Rydberg blockade on a 9×6 array, at detuning Δ = 1

54 atoms sit on a square grid of spacing 1:
  1  2  3  4  5  6
  7  8  9 10 11 12
 13 14 15 16 17 18
 19 20 21 22 23 24
 25 26 27 28 29 30
 31 32 33 34 35 36
 37 38 39 40 41 42
 43 44 45 46 47 48
 49 50 51 52 53 54
A radius of 1.2 blockades 93 pairs. No such pair may be doubly excited. In units of half the Rabi frequency, H = −Σ σˣᵢ − Δk on the allowed configurations, where k counts excited atoms and Δ = 1. Bound the lowest energy E₀.

Bounds, including those on Hψ/ψ, ⟨k⟩ and the cliques' levels, are rounded outwards (lower ones down, upper ones up). Widths come from the printed bounds.

Keeping the blockade only inside the cliques {1,7}, {2,3}, {4,10}, {5,6}, {8,9}, {11,12}, {13,19}, {14,15}, {16,22}, {17,23}, {18,24}, {20,21}, {25,26}, {27,28}, {29,35}, {30,36}, {31,37}, {32,33}, {34,40}, {38,44}, {39,45}, {41,42}, {43,49}, {46,47}, {48,54}, {50,51}, {52,53} enlarges the space, which can only lower the energy. Each clique is then a superatom whose drive grows as √size, with lowest level −(1 + √(1 + 4×2))/2 = −2, so E₀ ≥ −27×2 = −54. Keeping it inside the larger parts {1…18}, {19…36} and {37…54}, with 2999, 2999 and 2999 states, certified diagonalization gives E₀ ≥ −14.714 − 14.714 − 14.714 = −44.142.

Off-diagonal elements are ≤ 0, so E₀ ≥ min Hψ/ψ for any ψ > 0 (Barta). The N(k) configurations with k excitations leave at most F(k) atoms free to be excited. Take ψ = 1ᵏ. Then Hψ/ψ (last column) is lowest for an excited set that leaves the most free:
k | N | F | −k − k − F ≥
0 | 1 | 54 | −54
1 | 54 | 51 | −53
2 | 1338 | 48 | −52
3 | 20,206 | 46 | −52
4 | 208,392 | 44 | −52
5 | 1,559,038 | 41 | −51
6 | 8,774,380 | 39 | −51
7 | 38,035,756 | 37 | −51
8 | 129,022,058 | 35 | −51
9 | 346,212,726 | 33 | −51
10 | 740,401,532 | 31 | −51
11 | 1,268,388,232 | 29 | −51
12 | 1,746,659,854 | 27 | −51
13 | 1,938,151,574 | 25 | −51
14 | 1,736,172,580 | 23 | −51
15 | 1,257,678,274 | 21 | −51
16 | 738,235,180 | 19 | −51
17 | 352,095,502 | 17 | −51
18 | 136,973,466 | 15 | −51
19 | 43,688,320 | 13 | −51
20 | 11,497,498 | 11 | −51
21 | 2,513,370 | 10 | −52
22 | 458,640 | 8 | −52
23 | 69,794 | 6 | −52
24 | 8724 | 4 | −52
25 | 854 | 3 | −53
26 | 58 | 1 | −53
27 | 2 | 0 | −54
So this ψ gives E₀ ≥ −54.00. From above, ψ = 2.3ᵏ weights the rows by N×5.29ᵏ, mostly k = 16 (1.2%), k = 17 (3.1%), k = 18 (6.4%), k = 19 (10.8%), k = 20 (15.0%), k = 21 (17.3%), k = 22 (16.7%), k = 23 (13.5%), k = 24 (8.9%), k = 25 (4.6%) and k = 26 (1.7%). The unrounded weights give ⟨k⟩ ≥ 21.214, so E₀ ≤ −(1 + 2/2.3)⟨k⟩ ≤ −39.66.

Now let ψ be any function of k. Barta gives E₀ ≥ −51.09 if every ratio r(k) = ψ(k+1)/ψ(k) has F(k)r(k) ≤ 51.09 − k − k/r(k−1). Rounding each down:
  r(0) = 51.09/54 → 0.946
  r(1) = (51.09 − 1 − 1/0.946)/51 → 0.961
  r(2) = (51.09 − 2 − 2/0.961)/48 → 0.979
  r(3) = (51.09 − 3 − 3/0.979)/46 → 0.978
  then 0.977, 0.999, 1.002, 1.002, 1.003, 1.003, 1.003, 1.004, 1.005, 1.006, 1.007, 1.009, 1.012, 1.017, 1.026, 1.043, 1.083, 1.069, 1.063, 1.075, 1.191, 1.699, 9.786
and finally 51.09 − 27 − 27/9.786 ≈ 21 ≥ 0. This is a tridiagonal eigenproblem with squared off-diagonals (k+1)F(k) = 54, 102, 144, 184, 220, 246, 273, 296, 315, 330, 341, 348, 351, 350, 345, 336, 323, 306, 285, 260, 231, 220, 184, 144, 100, 78, 27. Rayleigh's upper bound replaces F(k) by its mean (k+1)N(k+1)/N(k), giving 54, 99.1, 136, 165, 187, 203, 212, 217, 217, 214, 207, 198, 188, 176, 163, 150, 138, 126, 115, 105, 96.4, 88.3, 80.5, 72.0, 61.2, 45.9, 25.1.

Barta's and Rayleigh's bounds, each optimized separately, with parameters counted after symmetry and widths relative to the 12.82 that driving provably gains below −27:
  ψ(k), from the two tridiagonal eigenvalues (27 parameters): [−51.09, −39.82], 88%
The larger parts do better from below, and narrow that to [−44.142, −39.82], 34%.

Elsewhere ψ(k) gives [−11.76, −11.07] at Δ = −4, [−36.07, −28.12] at Δ = 0, [−70.48, −62.96] at Δ = 2 and [−541.39, −541.25] at Δ = 20. For large Δ the ends approach −27Δ − 27/Δ and −27Δ − 25.1/Δ.